Exactly solvable pieces for the SU(3) Heisenberg model on the anisotropic honeycomb lattice, J = (1, 2/3)

SU(3) spins, each with three colours, sit on the infinite anisotropic honeycomb lattice. Its 2D cell has two sites (A1, A2), and A2(−1,0) is A2 shifted by (−1,0) cells. Each cell's three bonds form two symmetry classes:
class 1, J₁ = 1: A1–A2, A1–A2(−1,0) (making chains)
class 2, J₂ = 2/3: A1–A2(0,−1) (making dimers)
H = Σ J Pᵢⱼ counts each bond once, and Pᵢⱼ swaps two sites' colours. Bound the ground-state energy per site, e.

Decimal bounds are rounded outwards (lower ones down, upper ones up). Gaps and percentages come from the printed numbers.

Let pₖ be the mean of ⟨P⟩ over class k. The classes have 1 and 1/2 bonds per site, so e = p₁ + (1/3)p₂. An operator inequality on a small piece, averaged over its symmetry copies, constrains p₁ and p₂ in any state. Minimizing e under such constraints gives a lower bound. A piece's sites are numbered as listed. The sum C of all swaps within a set equals Σ (column − row) over the boxes of its Young diagram, which has at most three rows, and subsets' diagrams combine by the Littlewood–Richardson rule. Diagrams are given by row lengths, in the order of the C terms.

Single bonds allow −1 ≤ p₁, p₂ ≤ 1, so e ≥ −4/3, with the optimum p = (−1, −1).

Stars.
(a) On the three-arm star {A1, A2, A2(−1,0), A2(0,−1)}, P₁₂+P₁₃+P₁₄ = C(1…4) − C(2…4) has minimum −2, at [2,1,1] [2,1] (C = −2, 0), and next −1, at [3,1] [3] (C = 2, 3). Its bonds 1–2, 1–3 (class 1) and 1–4 (class 2) give 2p₁ + p₂ ≥ −2, which the last optimum's −3 violates.
By p₁ ≥ −1 and (a), e = (1/3)p₁ + (1/3)(2p₁ + p₂) ≥ −1/3 − 2/3 = −1, now at p = (−1, 0).

Trial states give upper bounds.
A group of n sites, antisymmetrized in n colours, has P = −1 inside. Between groups of n and m sites with s colours in common, ⟨P⟩ = s/(nm).
Colour {A1, A2} with 1,2 and {A1(0,1), A2(0,1)} with 1,3, and repeat by (1,1) and (1,−1). Then p₁ = (2 × (−1) + 2 × 1/4)/4 = −3/8 and p₂ = 1/4, so e ≤ −7/24 < −0.2916.
Colour {A1, A1(−1,0), A2(−1,0)} with 1,2,3 and {A2, A1(1,0), A2(1,0)} with 1,2,3, and repeat by (1,1) and (1,−2). Then p₁ = (4 × (−1) + 2 × 1/3)/6 = −5/9 and p₂ = 1/3, so e ≤ −4/9 < −0.4444.
Random colours have e = 4/9, and the second state gains 8/9 on that.

Each row keeps the pieces above it, except in the last column. Gaps run from the exact fractions above to the −4/9 of the second state, relative to that gain.
pieces added | inequalities kept for these pieces (the strongest for each left side) | e ≥ | gap | e ≥ from these and single bonds
single bonds | 4 | −1.3334 | 100% | −1.3334
stars | 3 | −1.0000 | 63% | −1.0000
Of the inequalities kept in all rows together, two aren't printed above, as no bound in the table needs them.

So −1.0000 ≤ e ≤ −0.4444. The second state leaves slack 4/9 in p₁ ≥ −1 and 11/9 in (a). Multiplied by 1/3 and 1/3, that is 27% and 73% of the gap of 5/9. With e ≤ −4/9, the inequalities above force p₁ ≤ −0.111. Separable pairs have p₁ ≥ 0, so there are entangled bonds in class 1.

Varying J₂ alone needs no new inequality. The bound is then a broken line:
J₂ | optimal p | e ≥
0 to 1 | (−1, 0) | −1
1 to 2 | (−1/2, −1) | −1/2 − (1/2)J₂